Two spinless fermions in a row of four wells, in one dimension

Two spinless fermions (ħ = m = 1) move in the continuum on the whole line, in the potential v(x) = −2/cosh²((x + 4.5)/0.75) − 2/cosh²((x + 1.5)/0.75) − 2.5/cosh²((x − 1.5)/0.75) − 2/cosh²((x − 4.5)/0.75). They have the Gaussian repulsion w(r) = 4 exp(−r²). E is the lowest level, and E′ the second level.

Bounds, including those on v, orbital energies and Onsager's cost, are rounded outwards (lower ones down, upper ones up). Gaps come from the printed numbers.

Cutting the line at ±10 with Neumann conditions can only lower E, and v ≥ −0.001 outside. With one or two particles out there, their repulsion dropped and the rest bounded as below, the energy is at least −1.418 − 0.001 = −1.419 or −2 × 0.001 = −0.002. So a lower bound for |x| < 10 holds on the whole line, up to −1.419.

Inside the cuts, orbitals 1 to 5 have energies of at least −1.4177, −1.1080, −1.0437, −0.9884, −0.0825. Dropping w gives E ≥ −1.4177 − 1.1080 = −2.5257.

Onsager: w is positive definite, so the two particles with countercharges 0.3, 0.3, 0.4 and 0.3 at −4.5, −1.5, 1.5 and 4.5 have energy ≥ 0, self-terms included. In place of their repulsion, v gains 0.3w(|x + 4.5|) + 0.3w(|x + 1.5|) + 0.4w(|x − 1.5|) + 0.3w(|x − 4.5|), at a cost of ½(2 + 0.3² + 0.3² + 0.4² + 0.3²)w(0) + 0.33w(3) + 0.21w(6) + 0.09w(9) ≤ 4.861. The new levels inside the cuts give E ≥ −0.314 − 0.248 − 4.861 = −5.423, worse than dropping w.

A preliminary trial state gives E ≤ −2.5. Bazley's inequality w ≥ P[P(w + c)⁻¹P]⁻¹P − c holds for any projection P and shift c > 0. If P keeps the orbital products with energy under the cutoff −2.5 + c, all others stay at or above −2.5, and a finite matrix gives the bound. For the orbitals (1,2) alone, ⟨w⟩ ≈ 0.083 − 0.052 ≈ 0.031 would become 1/18.51 − 0.05 ≈ 0.004 at c = 0.05. The cutoff −2.45 keeps (1,2) and (1,3), where 1/(w + 0.05) ≈ [[18.506, −0.527], [−0.527, 17.045]]. From unrounded entries and orbital energies, H becomes [[−2.5215, 0.0017], [0.0017, −2.4525]], which gives −2.522. The best trial state's main configurations in the first eight orbitals have these uncertified weights.
orbitals | energy | in that matrix's lowest state | in the best trial state
(1,2) | −1.4177 − 1.1080 = −2.5257 | 0.9994 | 0.9608
(1,4) | −1.4177 − 0.9884 = −2.4061 | left out | 0.0270
(1,3) | −1.4177 − 1.0437 = −2.4614 | 0.0006 | 0.0098
(1,5) | −1.4177 − 0.0825 = −1.5002 | left out | 0.0006
(4,5) | −0.9884 − 0.0825 = −1.0709 | left out | 0.0003
(2,5) | −1.1080 − 0.0825 = −1.1905 | left out | 0.0002
all others | – | under 0.0005 | 0.0013

Rayleigh–Ritz with walls at ±10 gives upper bounds, and gaps are relative to w's effect, 0.0171.
c | cutoff | Neumann states | lower | upper | gap | time
0.05 | −2.45 | 2 | −2.522 | −2.496 | 152% | 40 ms
1 | −1.5 | 7 | −2.5112 | −2.5038 | 43% | 50 ms
1.5 | −1 | 17 | −2.5100 | −2.5065 | 20% | 50 ms
3 | 0.5 | 58 | −2.5090 | −2.5077 | 7.6% | 60 ms
10 | 7.5 | 283 | −2.5086091 | −2.5086052 | 0.023% | 0.16 s
Neumann cuts at ±5 give −2.815 inside and −2.761 outside, and walls there give −2.433. Neumann cuts at ±7 give −2.511 inside and −1.429 outside, and walls there give −2.506. Altogether −2.5086091 ≤ E ≤ −2.5086052.

The same method encloses the other states.
state | bound without w (inside the cuts) | main orbitals and weight | lower | upper | minus E
second level | −2.4614 | (1,3), 97% | −2.418198 | −2.418185 | [0.0904072, 0.0904241]
third level | −2.4061 | (1,4), 96% | −2.3760951 | −2.3760866 | [0.1325101, 0.1325225]

Other repulsions give:
w | E | E′ − E
0.4 exp(−r²) | [−2.52279, −2.52278] | [0.06742, 0.06744]
exp(−r²) | [−2.51927, −2.51926] | [0.07182, 0.07185]
2 exp(−r²) | [−2.51475, −2.51474] | [0.07862, 0.07864]
6 exp(−r²) | [−2.50456, −2.50454] | [0.10035, 0.10038]